The order of the low levels of He₄⁶⁺ (pair of crossed bonds 3R/2 apart, R = 1.25 bohr)

Two electrons move in the continuum around fixed nuclei: the bonds He(1)–He(2) and He(3)–He(4) have length R and are perpendicular to each other and to the line between their midpoints, which are 3R/2 apart, where R = 1.25. In atomic units Ĥ = h₁ + h₂ + 1/r₁₂, with h = −∇²/2 − 2/r_He(1) − 2/r_He(2) − 2/r_He(3) − 2/r_He(4). Energies omit the nuclear repulsion, 2·4/1.25 + 4·4/2.0729 ≈ 14.119. The point group is D2d, with He(1) at (0.44, −0.44, −0.94), He(2) at (−0.44, 0.44, −0.94), He(3) at (0.44, 0.44, 0.94) and He(4) at (−0.44, −0.44, 0.94). Levels are numbered 1¹A₁, 2¹A₁, … in each sector. How much of their order can be proved?

Bounds are rounded outwards (lower ones down, upper ones up). Gaps come from the printed numbers.

The states of h below −2.52 are counted by the eigenvalues above 1 of its Birman–Schwinger kernel. Expanding that in 1540 Sturmians, with a bound on the rest, shows that eigenvalue number 12 is at most 0.951, so there are only 11: 3×a₁ + 3×b₂ + 2×e + b₁. Gaussian orbitals |i⟩ approximate those, and 3×a₁ + 2×e + 2×b₂ + b₁ more allow for correlation. Bounds on their residuals prove h ≥ Σ eᵢ|i⟩⟨i| − 2.52(1 − P), where P projects on all 21. These are the main ones used below, with their radius about the centre of charge and their e:

orbital | √⟨r²⟩ | e
1a₁ | 1.13 | −6.219
1b₂ | 1.27 | −5.716
1e | 1.35 | −4.699
2a₁ | 1.52 | −3.535
2e | 1.6 | −3.355

Without repulsion a configuration has its bare energy, the sum of its e. A state with an electron outside P is only known to lie above −6.219 − 2.52 = −8.739, a ceiling on every bound from these orbitals. Bazley's projection restores part of the repulsion: by Cauchy–Schwarz, 1/r₁₂ is at least the operator that is (Q r₁₂ Q)⁻¹ on a set Q of configurations and 0 elsewhere, so that replacement lowers every level. Here Q holds all 441 products, and the true Ĥ in the same space gives upper bounds (15 s). Each gap is relative to the level's distance below the one-electron ion at −6.218.

level | leading configuration (uncertified) | its bare energy | lower | upper | gap
1¹A₁ | (1a₁)² 92% | −6.219 − 6.219 = −12.438 | −11.682 | −11.656 | 0.48%
1³B₂ | 1a₁ 1b₂ over 99% | −6.219 − 5.716 = −11.935 | −11.400 | −11.394 | 0.12%
1¹B₂ | 1a₁ 1b₂ 97% | −6.219 − 5.716 = −11.935 | −10.921 | −10.834 | 1.9%
2¹A₁ | (1b₂)² 90% | −5.716 − 5.716 = −11.432 | −10.618 | −10.550 | 1.6%
1³E | 1a₁ 1e 96% | −6.219 − 4.699 = −10.918 | −10.334 | −10.308 | 0.64%
1¹E | 1a₁ 1e 75% | −6.219 − 4.699 = −10.918 | −10.241 | −10.200 | 1.0%
2³E | 1b₂ 1e 95% | −5.716 − 4.699 = −10.415 | −9.807 | −9.776 | 0.87%
2¹E | 1b₂ 1e 65% | −5.716 − 4.699 = −10.415 | −9.527 | −9.369 | 5.0%
1³A₁ | 1a₁ 2a₁ 98% | −6.219 − 3.535 = −9.754 | −9.143 | −9.118 | 0.86%
3¹A₁ | 1a₁ 2a₁ 95% | −6.219 − 3.535 = −9.754 | −9.024 | −8.949 | 2.7%
3³E | 1a₁ 2e 97% | −6.219 − 3.355 = −9.574 | −9.003 | −8.979 | 0.87%
3¹E | 1a₁ 2e 84% | −6.219 − 3.355 = −9.574 | −8.923 | −8.851 | 2.7%
1³A₂ | (1e)² over 99% | −4.699 − 4.699 = −9.398 | −8.916 | −8.889 | 1.0%
1¹B₁ | (1e)² 98% | −4.699 − 4.699 = −9.398 | −8.915 | −8.888 | 1.0%

The same calculation puts every other level at −8.739 or above, so exactly 5·1 + 3·2 + 3·3 + 3·6 = 38 states lie lower, counting each level's spin and spatial degeneracy. The proved order is 1¹A₁ < 1³B₂ < 1¹B₂ < 2¹A₁ < 1³E < 1¹E < 2³E < 2¹E < 1³A₁ < {3¹A₁, 3³E} < {3¹E, 1³A₂, 1¹B₁}, with overlapping enclosures in braces.

Separate Temple–Lehmann bounds with correlated Gaussians narrow 1¹A₁ to [−11.6598215, −11.6597366], 1³B₂ to [−11.3945839, −11.3945710], 1¹B₂ to [−10.8466543, −10.8465956] and 2¹A₁ to [−10.56046, −10.56016].

Where one configuration makes up at least half of both a triplet and a singlet of the same symmetry, the best of these enclosures test Hund's rule. The means are those of the pure configuration in each spin:

configuration | levels | ⟨r₁₂⟩ | ⟨1/r₁₂⟩ | singlet − triplet | lower level
1a₁ 1b₂ | 1³B₂, 1¹B₂ | 2.00, 1.10 | 0.549, 1.19 | [0.5479167, 0.5479883] | triplet
1a₁ 1e | 1³E, 1¹E | 1.79, 1.47 | 0.638, 0.959 | [0.067, 0.134] | triplet
1b₂ 1e | 2³E, 2¹E | 1.82, 1.59 | 0.629, 0.948 | [0.249, 0.438] | triplet
1a₁ 2a₁ | 1³A₁, 3¹A₁ | 1.77, 1.67 | 0.659, 0.859 | [0.094, 0.194] | triplet
1a₁ 2e | 3³E, 3¹E | 1.89, 1.80 | 0.616, 0.732 | [0.056, 0.152] | triplet